Moment bounds for a ligand-bridged chain of ions of spin 1, 1/2 and 1, with a hole

The cluster has seven orbitals and eight electrons, with model parameters in eV:
- ions A and C: orbitals d₁ and d₂ at ε = −2.8; U = 4, J = 0.6
- ligands L and M: orbital p at ε = 0; no interaction
- ion B: orbital d₁ at ε = 0; U = 4
Each atom has Σ εᵢnᵢ + U Σ nᵢ↑nᵢ↓, plus Kanamori's (U − 5J/2)nᵢnⱼ − 2J Sᵢ·Sⱼ + J(c†ᵢ↑c†ᵢ↓cⱼ↓cⱼ↑ + h.c.) for each pair of its orbitals. The hopping −t Σσ (c†ᵢσ cⱼσ + h.c.) has t = 0.6 for A(d₁)–L(p), B(d₁)–L(p), B(d₁)–M(p) and C(d₁)–M(p).

E(S) is this finite model's lowest energy with total spin S, measured from −6.8 eV, the rounded minimum without hopping. Do high-degree operators on single atoms or bilinears between atoms give the better lower bound?

Bounds are rounded outwards (lower ones down, upper ones up). Gaps and percentages come from the printed numbers, and those marked ≤ are rounded up.

Writing n(s) for n electrons with spin s, the interacting atoms have these lowest energies at and near their fillings:
- A and C: 1(1/2) at −2.8; 2(0) at −2.2; 2(1) at −3.4; 3(1/2) at 0.6
- B: 0(0) at 0; 1(1/2) at 0; 2(0) at 4

Without hopping, a lowest state has 2(1) on A, 1(1/2) on L, 1(1/2) on B, 2(0) on M and 2(1) on C, at −3.4 − 3.4. With it, numerical eigenvectors give E(0) ≤ −1.5705, E(1) ≤ −1.5688, E(2) ≤ −1.5651 and E(3) ≤ −0.2538. For certified lower bounds we minimize ⟨H⟩ over symmetric moments that make ⟨X†Y⟩ positive semidefinite for X and Y in one list for the whole cluster, in a state annihilated by Σnᵢ − 8, by the total Sᶻ − S and S⁺, and by operators that lead to an impossible sector. The list always has 1, c, c† and the bilinears within each atom.

One route adds the bilinears between atoms, which gives the D, Q and G conditions. The other makes each interacting atom's density matrix positive, and adds the spin-½ parts of its cubic operators c†cc and quintic ones c†c†ccc, with adjoints, in which just one orbital, a hopping one, appears an odd number of times. For example, with A's orbitals numbered in order, the commutator of c₁↑ with that atom's energy is −2.8c₁↑ + 4n₁↓c₁↑ + 2.2n₂↑c₁↑ + 2.8n₂↓c₁↑ − 0.6S⁻₂c₁↓ + 0.6c†₁↓c₂↓c₂↑. Spin dressing adds Sᶻc↑ + S⁻c↓, with an ion's spin and another atom's hopping electron.

constraints | moments for each S | seconds | E(0) ≥ | E(1) ≥ | E(2) ≥ | gap/|E(0)|
atomic density matrices | 53, 98, 98 | 0.2 | −2.863 | −2.717 | −2.376 | 82%
those + cubic | 85, 162, 162 | 0.3 | −1.792 | −1.774 | −1.6176 | 14%
those + cubic + quintic | 131, 254, 254 | 0.5 | −1.790 | −1.771 | −1.6166 | 14%
DQG | 156, 367, 367 | 0.9 | −1.5869 | −1.5795 | −1.5652 | 1.0%
DQG + atomic density matrices | 159, 372, 372 | 1.8 | −1.5865 | −1.5792 | −1.5652 | 1.0%
both routes | 219, 492, 492 | 2.3 | −1.5833 | −1.5786 | −1.5652 | 0.82%
both + spin dressing | 320, 709, 709 | 3.9 | −1.5765 | −1.5749 | −1.5652 | 0.38%

For the singlet, which hopping takes down to −1.57 eV, the atomic route leaves 13 times the gap that DQG does. The trial states put the triplet 1.7 meV above the singlet, but the best bracket on E(1) is 6.1 meV wide, so the table doesn't prove that order. These are some uncertified optimal moments for S = 0, each rounded on its own, where a hop is Σσ (c†c + h.c.).

mean of | first row | with cubic | DQG | last row | trial state, symmetrized
electrons in A(d₁) | 1.000 | 0.988 | 0.988 | 0.991 | 0.993
electrons in A(d₂) | 1.000 | 1.000 | 1.000 | 1.000 | 1.000
electrons in L(p) | 1.500 | 1.659 | 1.677 | 1.680 | 1.682
electrons in B(d₁) | 1.000 | 0.706 | 0.670 | 0.658 | 0.651
spin squared on A | 2.000 | 1.916 | 1.931 | 1.937 | 1.943
spin squared on B | 0.750 | 0.489 | 0.457 | 0.448 | 0.442
hop A(d₁)–L(p) | 1.298 | 0.709 | 0.462 | 0.438 | 0.419
hop L(p)–B(d₁) | 1.088 | 1.066 | 1.118 | 1.132 | 1.141
spin product of A and B | −0.356 | −0.236 | −0.041 | −0.034 | −0.032

Scaling every hopping changes the comparison as follows.

S | factor | E(S) ≤ | with cubic | gap | DQG | gap
0 | 0.25 | −0.3277 | −0.3569 | 8.9% | −0.3335 | 1.8%
0 | 0.5 | −0.7032 | −0.7911 | 13% | −0.7097 | 0.92%
0 | 2 | −3.6702 | −4.099 | 12% | −3.7098 | 1.1%
0 | 4 | −8.9156 | −9.420 | 5.7% | −8.9786 | 0.71%
1 | 0.25 | −0.3276 | −0.3556 | 8.5% | −0.3322 | 1.4%
1 | 0.5 | −0.7030 | −0.7852 | 12% | −0.7081 | 0.73%
1 | 2 | −3.6504 | −4.061 | 11% | −3.6723 | 0.60%
1 | 4 | −8.8475 | −9.363 | 5.8% | −8.8689 | 0.24%
2 | 0.25 | −0.32767 | −0.3349 | 2.2% | −0.32768 | ≤0.01%
2 | 0.5 | −0.70282 | −0.7233 | 2.9% | −0.70283 | ≤0.01%
2 | 2 | −3.60279 | −3.6821 | 2.2% | −3.60281 | ≤0.01%
2 | 4 | −8.31586 | −8.3873 | 0.86% | −8.31587 | ≤0.01%